Stability against breakup of charges (+3, +1, −2, −1, −1) of masses (10, 10, 10, 1, 1) in a plane

Five point charges move in a continuous plane, with H = Σ pᵢ²/2mᵢ + Σᵢ<ⱼ qᵢqⱼ/rᵢⱼ and ħ = 1. Particles 1 to 5 have charges +3, +1, −2, −1, −1 and masses 10, 10, 10, 1, 1. E is the bottom of the spectrum, at zero total momentum, with identical particles symmetric in space. Labels such as 13 name groups of particles. Is there a bound state, and by how much?

All bounds are rounded outwards (lower ones down, upper ones up). Percentages come from the printed numbers and, except the first trial function's, are rounded down.

By the HVZ theorem the continuum starts at the lowest breakup into two fragments. A trial energy proves binding only against lower bounds on those. A fragment with no attraction counts as 0, and a pair with attraction −g/r and ν = 1/mᵢ + 1/mⱼ has −2g²/ν. Triples are bounded below by a verified local energy (Barta) or by their pairs, and quadruples by a splitting into triples. Upper bounds come from Gaussians or from their own breakups. Rounded outwards:
13: g = 6, ν = 0.2, energy −360
14, 15: g = 3, ν = 1.1, energy [−16.37, −16.36]
23: g = 2, ν = 0.2, energy −40
24, 25: g = 1, ν = 1.1, energy [−1.82, −1.81]
123: [−360.55, −360.00], not shown to be below its pair 13
124, 125: [−16.40, −16.36], not shown to be below its pair 14
134, 135: [−363.15, −361.94], at least 0.53% below its pair 13
145: [−26.88, −26.81], at least 63% below its pair 14
234, 235: [−40.06, −40.00], not shown to be below its pair 23
245: [−2.05, −2.02], at least 10% below its pair 24
1234, 1235: [−364.06, −362.30]
1245: [−26.96, −26.81]
1345: [−363.56, −362.17]
2345: [−40.06, −40.00]

The breakups, up to symmetry, are:
fragments | their charges | energy
134 + 25 | 0, 0 | [−364.97, −363.75]
1234 + 5 | +1, −1 | [−364.06, −362.30]
1345 + 2 | −1, +1 | [−363.56, −362.17]
245 + 13 | −1, +1 | [−362.05, −362.02]
123 + 45 | +2, −2 | [−360.55, −360.00]
145 + 23 | +1, −1 | [−66.88, −66.81]
234 + 15 | −2, +2 | [−56.43, −56.36]
2345 + 1 | −3, +3 | [−40.06, −40.00]
1245 + 3 | +2, −2 | [−26.96, −26.81]
124 + 35 | +3, −3 | [−16.40, −16.36]
345 + 12 | −4, +4 | 0
The threshold is in [−364.97, −363.75].

A first trial function is exp(−Σ aᵢⱼrᵢⱼ²), with a₁₃ = 1400, a₁₄ = a₁₅ = 0.76, a₂₃ = 1.1, a₂₄ = a₂₅ = 0.74 and the rest zero. Its kinetic energy is Σaν ≈ (1400 × 0.2 + 2 × 0.76 × 1.1 + 1.1 × 0.2 + 2 × 0.74 × 1.1) ≈ 284. Each ⟨1/r⟩ is √(2π/Ω), where Ω is the pair's resistance in a network of conductances aᵢⱼ: Ω₁₂ = 0.5408, Ω₁₃ = 7.141×10⁻⁴, Ω₁₄ = Ω₁₅ = 0.7983, Ω₂₃ = 0.5407, Ω₂₄ = Ω₂₅ = 0.8055, Ω₃₄ = Ω₃₅ = 0.7986, Ω₄₅ = 1.333. The potential energy is 3 × 3.409 − 6 × 93.80 − 6 × 2.805 − 2 × 3.409 − 2 × 2.793 + 4 × 2.805 + 2.171 ≈ −568. The total, about −284, is 22% short of −364.97.

Sums of such Gaussians, symmetrized and with every aᵢⱼ locally optimized as a random search adds terms, under a growing cap on their widths, give in ball arithmetic the upper bounds U. Margins are relative, and rounded down.
Gaussians | U | margin below −364.97 | below −363.75 (no proof) | seconds
1 | −285 | −22.0% | −21.7% | 0.04
4 | −361 | −1.09% | −0.757% | 0.2
12 | −363 | −0.540% | −0.207% | 0.9
35 | −364.23 | −0.203% | 0.131% | 2.4
100 | −364.41 | −0.154% | 0.181% | 6.8
300 | −364.44 | −0.146% | 0.189% | 28

The best U is 0.69 below the fragments' own upper bound, but two upper bounds prove nothing. Binding stays unproved until 134 + 25 can be shown to lie above −364.44. A separate splitting of H into triples gives E ≥ −368.3, so the binding energy is at most 4.55.

In the last trial state (⟨1/r⟩ is rounded so as to raise the energy, and ⟨r⟩ is uncertified):
pairs | qᵢqⱼ | ⟨1/r⟩ | ⟨r⟩ | ⟨r⟩ of the pair alone
12 | +3 | 1.9811 | 0.634 | –
13 | −6 | 119.97 | 0.0167 | 0.0167
14, 15 | −3 | 3.2723 | 0.599 | 0.183
23 | −2 | 1.9835 | 0.634 | 0.0500
24, 25 | −1 | 3.0990 | 0.619 | 0.550
34, 35 | +2 | 3.2451 | 0.599 | –
45 | +1 | 1.8627 | 0.843 | –